A lower bound worked in full for carbonyl fluoride (COF₂) with C–F1 at 2.2 Å, (4e, 4o)

The model geometry is planar C2v, with these bond lengths in Å: each C–F 1.32; C–O 1.16. Angle: F1–C–F2 107°. From there C–F1 is set to 2.2 Å, the pieces moving rigidly. H is the Coulomb Hamiltonian of 4 electrons in the 4 natural orbitals of a ¹A′ CASSCF/STO-3G solution, with 14 inner orbitals (12 a′, 2 a″) kept full.

Orbitals (Cs labels; main atomic weights):
1 (a″): π(C–O); O 2p 61%, C 2p 36%
2 (a′): σ(C–F1); F1 2p 54%, C 2p 22%
3 (a′): σ*(C–F1); F1 2p 45%, C 2p 26%
4 (a″): π*(C–O); C 2p 58%, O 2p 39%

With E_pq = Σ_σ a†_pσ a_qσ, and leaving out the constant energy of the nuclei and inner orbitals, H = Σ h_pq E_pq + ½ Σ (pq|rs)(E_pq E_rs − δ_qr E_ps). The integrals below, rounded to whole millihartrees (mEh), define this finite model, whose lower bounds say nothing about the continuum. Those not related to them by permutation symmetry are zero.
h₁₁ = −1728, h₂₂ = −1477, h₃₃ = −1352, h₄₄ = −1328, h₁₄ = −35, h₂₃ = 113
(11|11) = 604, (22|22) = 537, (33|33) = 544, (44|44) = 571, (11|22) = 318, (11|33) = 335, (11|44) = 566, (22|33) = 537, (22|44) = 346, (33|44) = 366
(12|12) = 10, (13|13) = 12, (14|14) = 189, (23|23) = 263, (24|24) = 18, (34|34) = 22
(11|14) = 97, (11|23) = −128, (12|13) = −11, (12|24) = −9, (12|34) = 10, (13|24) = 10, (13|34) = −12, (14|22) = −45, (14|23) = 17, (14|33) = −51, (14|44) = 24, (22|23) = 109, (23|33) = 90, (23|44) = −141, (24|34) = −20

Enclose its lowest singlet energy E by a trial state and a certificate short enough to check.

Energy bounds are rounded outwards (lower ones down, upper ones up), and floors on eigenvalues and the certificate's constant are rounded down. Gaps come from the printed energies.

The determinant Φ with occupations |2200⟩ has E₀ = 2h₁₁ + 2h₂₂ + (11|11) + (22|22) + 4(11|22) − 2(12|12) = −4017. These orthogonal functions have its spin:
E₃₂²Φ/2, with coupling to Φ (23|23) = 263, lies −2h₂₂ + 2h₃₃ − (22|22) + (33|33) − 4(11|22) + 4(11|33) + 2(12|12) − 2(13|13) = 321 above it
E₄₁²Φ/2, with coupling to Φ (14|14) = 189, lies −2h₁₁ + 2h₄₄ − (11|11) + (44|44) − 4(11|22) + 4(22|44) + 2(12|12) − 2(24|24) = 863 above it
E₃₁²E₄₂²Φ/4, with coupling to Φ 0
On Φ and these, H − E₀ has the lower triangle [0; 263, 321; 189, 0, 863; 0, 189, 263, 1192]. The coefficients 1, −0.56, −0.21, 0.12 give E ≤ −4017 − 256.7081/1.3721 ≤ −4204.09. Full CI, which is numerically exact, gives E ≤ −4206.305, so the correlation energy E₀ − E is 189.305 mEh.

On 4 electrons, H is a sum over pairs of K = (h + h′)/3 + v, where h and h′ act on the pair's two electrons and v is their repulsion. A singlet has on average 3 singlet and 3 triplet pairs. Each costs at least K's lowest eigenvalue for its spin (the D condition). The normalized pair 11 has 2×(−1728)/3 + 604 = −548.0, and 12 has (−1728 − 1477)/3 + 318 ± 10. Here are K's blocks, as rounded lower triangles, each with a floor on its eigenvalues that was proved by exact elimination.
Singlet 11, 14, 22, 23, 33, 44: [−548.0; 120.7, −263.7; 10.0, −12.7, −447.7; −15.6, 20.0, 207.4, −143.0; 12.0, −17.0, 263.0, 180.5, −357.3; 189.0, 17.4, 18.0, −28.3, 22.0, −314.3] ≥ −677.3
Singlet 12, 13, 24, 34: [−740.3; −101.3, −679.7; −65.7, 27.0, −571.0; 27.0, −74.7, −123.3, −505.3] ≥ −827.3
Triplet 12, 13, 24, 34: [−760.3; −79.3, −703.7; 47.7, −7.0, −607.0; −7.0, 50.7, −83.3, −549.3] ≥ −827.3
Triplet 14: at least −641.7
Triplet 23: −669.0
So E ≥ −3×827.3 − 3×827.3 = −4963.8, a gap of 400% of the correlation energy.

Holes give the Q condition. The full shell has the Fock elements F₁₁ = −1728 + 604 + 2×318 − 10 + 2×335 − 12 + 2×566 − 189 = 1103, F₂₂ = −1477 + 537 + 2×318 − 10 + 2×537 − 263 + 2×346 − 18 = 1171, F₃₃ = −1352 + 544 + 2×335 − 12 + 2×537 − 263 + 2×366 − 22 = 1371, F₄₄ = −1328 + 571 + 2×566 − 189 + 2×346 − 18 + 2×366 − 22 = 1570, F₁₄ = −85 and F₂₃ = −195, and the energy tr(h + F) = −670. Its 4 holes have −F for h and the same repulsion, and form 3 singlet and 3 triplet pairs.
Singlet 11, 14, 22, 23, 33, 44: [−131.3; 177.2, −136.0; 10.0, −12.7, −243.7; −15.6, 20.0, 246.1, −47.3; 12.0, −17.0, 263.0, 219.2, −370.0; 189.0, 74.0, 18.0, −28.3, 22.0, −475.7] ≥ −581.1
Singlet 12, 13, 24, 34: [−430.0; −74.0, −477.7; −25.7, 27.0, −549.7; 27.0, −34.7, −96.0, −592.3] ≥ −670.0
Triplet 12, 13, 24, 34: [−450.0; −52.0, −501.7; 7.7, −7.0, −585.7; −7.0, 10.7, −56.0, −636.3] ≥ −672.7
Triplet 14: −514.0
Triplet 23: at least −573.4
So E ≥ −670 − 3×670.0 − 3×672.7 = −4698.1, a gap of 260%.

Subtracting squares first does better. Let γ_pq = ⟨E_pq⟩ and Γ_pq,rs = Σ_στ ⟨a†_pσ a†_qτ a_sτ a_rσ⟩ = Γ_qp,sr = Γ_rs,pq in a real state, so that ⟨H⟩ = Σ h_pq γ_pq + ½ Σ (pr|qs) Γ_pq,rs. ‖B‖² is ⟨B†B⟩ summed over any spin components, P†_pq = a†_p↑a†_q↓ + a†_q↑a†_p↓ (one term if p = q), and σ_pq = a†_p σ a_q with Pauli's matrices.
s₁ = ‖P†₂₂ + 0.72P†₂₃ + 0.52P†₃₃‖² = 2.3072 − 1.5184γ₂₂ − 0.7888γ₃₃ − 2.1888γ₂₃ + 0.5Γ₂₂,₂₂ + 0.5184Γ₂₃,₂₃ + 0.5184Γ₂₃,₃₂ + 0.1352Γ₃₃,₃₃ + 1.44Γ₂₂,₂₃ + 0.52Γ₂₂,₃₃ + 0.7488Γ₂₃,₃₃
s₂ = ‖P†₁₁ + 0.82P†₁₄ + 0.19P†₄₄‖² = 2.3809 − 1.6724γ₁₁ − 0.7085γ₄₄ − 1.9516γ₁₄ + 0.5Γ₁₁,₁₁ + 0.6724Γ₁₄,₁₄ + 0.6724Γ₁₄,₄₁ + 0.01805Γ₄₄,₄₄ + 1.64Γ₁₁,₁₄ + 0.19Γ₁₁,₄₄ + 0.3116Γ₁₄,₄₄
s₃ = ‖σ₁₄ − 0.22σ₄₁‖² = 0.1452γ₁₁ + 3γ₄₄ − 2.0968Γ₁₄,₁₄ − 1.0484Γ₁₄,₄₁ + 1.32Γ₁₁,₄₄
s₄ = ‖P†₁₄ − 0.78P†₁₁ − 0.21P†₄₄‖² = 2.6525 − 1.6084γ₁₁ − 1.0441γ₄₄ + 1.98γ₁₄ + 0.3042Γ₁₁,₁₁ + Γ₁₄,₁₄ + Γ₁₄,₄₁ + 0.02205Γ₄₄,₄₄ − 1.56Γ₁₁,₁₄ + 0.1638Γ₁₁,₄₄ − 0.42Γ₁₄,₄₄
s₅ = ‖E₁₄ + 0.22E₄₁ + 0.06E₃₂ + 0.04E₂₃‖² = 0.0484γ₁₁ + 0.0036γ₂₂ + 0.0016γ₃₃ + γ₄₄ + 1.0484Γ₁₄,₄₁ + 0.0052Γ₂₃,₃₂ + 0.44Γ₁₁,₄₄ + 0.1376Γ₁₂,₄₃ + 0.1064Γ₁₃,₄₂ + 0.0048Γ₂₂,₃₃
s₆ = ‖E₁₂ − 0.91E₁₃ − 0.29E₄₂‖² = 1.0841γ₂₂ + 0.8281γ₃₃ − 1.82γ₂₃ + Γ₁₂,₂₁ + 0.8281Γ₁₃,₃₁ + 0.0841Γ₂₄,₄₂ − 0.58Γ₁₂,₂₄ − 1.82Γ₁₂,₃₁ + 0.5278Γ₁₂,₃₄
s₇ = ‖E₁₃ + 0.9E₁₂‖² = 0.81γ₂₂ + γ₃₃ + 1.8γ₂₃ + 0.81Γ₁₂,₂₁ + Γ₁₃,₃₁ + 1.8Γ₁₂,₃₁

In ⟨H⟩ − 230.6s₁ − 173.3s₂ − 42.1s₃ − 18s₄ − 134s₅ − 9s₆ − 1.1s₇, these coefficients change:
constant: −2.3072×230.6 − 2.3809×173.3 − 2.6525×18 ≥ −992.4
γ₁₁: −1728 + 1.6724×173.3 − 0.1452×42.1 + 1.6084×18 − 0.0484×134 ≈ −1421.82
γ₂₂: −1477 + 1.5184×230.6 − 0.0036×134 − 1.0841×9 − 0.81×1.1 ≈ −1137.99
γ₃₃: −1352 + 0.7888×230.6 − 0.0016×134 − 0.8281×9 − 1.1 ≈ −1178.87
γ₄₄: −1328 + 0.7085×173.3 − 3×42.1 + 1.0441×18 − 134 ≈ −1446.72
γ₁₄: −70 + 1.9516×173.3 − 1.98×18 ≈ 232.57
γ₂₃: 226 + 2.1888×230.6 + 1.82×9 − 1.8×1.1 ≈ 745.14
Γ₁₁,₁₁: 302 − 0.5×173.3 − 0.3042×18 ≈ 209.87
Γ₁₂,₂₁: 10 − 9 − 0.81×1.1 ≈ 0.11
Γ₁₃,₃₁: 12 − 0.8281×9 − 1.1 ≈ 3.45
Γ₁₄,₁₄: 566 − 0.6724×173.3 + 2.0968×42.1 − 18 ≈ 519.75
Γ₁₄,₄₁: 189 − 0.6724×173.3 + 1.0484×42.1 − 18 − 1.0484×134 ≈ −41.87
Γ₂₂,₂₂: 268.5 − 0.5×230.6 = 153.2
Γ₂₃,₂₃: 537 − 0.5184×230.6 ≈ 417.46
Γ₂₃,₃₂: 263 − 0.5184×230.6 − 0.0052×134 ≈ 142.76
Γ₂₄,₄₂: 18 − 0.0841×9 ≈ 17.24
Γ₃₃,₃₃: 272 − 0.1352×230.6 ≈ 240.82
Γ₄₄,₄₄: 285.5 − 0.01805×173.3 − 0.02205×18 ≈ 281.98
Γ₁₁,₁₄: 194 − 1.64×173.3 + 1.56×18 ≈ −62.13
Γ₁₁,₄₄: 189 − 0.19×173.3 − 1.32×42.1 − 0.1638×18 − 0.44×134 ≈ 38.59
Γ₁₂,₂₄: −18 + 0.58×9 = −12.78
Γ₁₂,₃₁: −22 + 1.82×9 − 1.8×1.1 = −7.6
Γ₁₂,₃₄: 20 − 0.5278×9 ≈ 15.25
Γ₁₂,₄₃: 34 − 0.1376×134 ≈ 15.56
Γ₁₃,₄₂: 34 − 0.1064×134 ≈ 19.74
Γ₁₄,₄₄: 48 − 0.3116×173.3 + 0.42×18 ≈ 1.56
Γ₂₂,₂₃: 218 − 1.44×230.6 ≈ −114.06
Γ₂₂,₃₃: 263 − 0.52×230.6 − 0.0048×134 ≈ 142.44
Γ₂₃,₃₃: 180 − 0.7488×230.6 ≈ 7.33
Sharing each, unrounded, among its equal moments gives new integrals, and a new K.
Singlet 11, 14, 22, 23, 33, 44: [−528.13; 10.88, −478.31; 10.00, −12.73, −452.26; −15.56, 20.00, 94.98, −212.07; 12.00, −16.97, 142.44, 180.81, −304.27; 38.59, 55.92, 18.00, −28.28, 22.00, −400.53] ≥ −540.21
Singlet 12, 13, 24, 34: [−535.16; −7.61, −528.45; −12.63, 19.87, −498.33; 15.41, −24.24, −36.81, −487.20] ≥ −540.22
Triplet 12, 13, 24, 34: [−535.38; −0.01, −535.34; −0.15, 0.13, −532.81; −0.16, 0.24, 3.19, −531.20] ≥ −535.40
Triplet 14: at least −394.56
Triplet 23: at least −497.59
So E ≥ −992.4 − 3×540.22 − 3×535.40 = −4219.26, a gap of 6.8%, and with the short trial state −4219.26 ≤ E ≤ −4204.09.

What each square buys, with the weights optimized afresh each time:
square | E ≥ with those up to it | E ≥ with all but it
s₁ | −4514 | −4673
s₂ | −4367.6 | −4487
s₃ | −4270.0 | −4245.9
s₄ | −4243.5 | −4236.7
s₅ | −4235.2 | −4238.7
s₆ | −4220.4 | −4235.2
s₇ | −4219.2 | −4220.4

A semidefinite program over all squares of aa, a†a† and a†a (DQG) certifies −4208.258 (a gap of 1.0%, in 0.07 s). Adding T1 and T2′, the sums of two squares of cubic operators whose three-electron terms cancel, gives −4206.307 (within 0.002 mEh).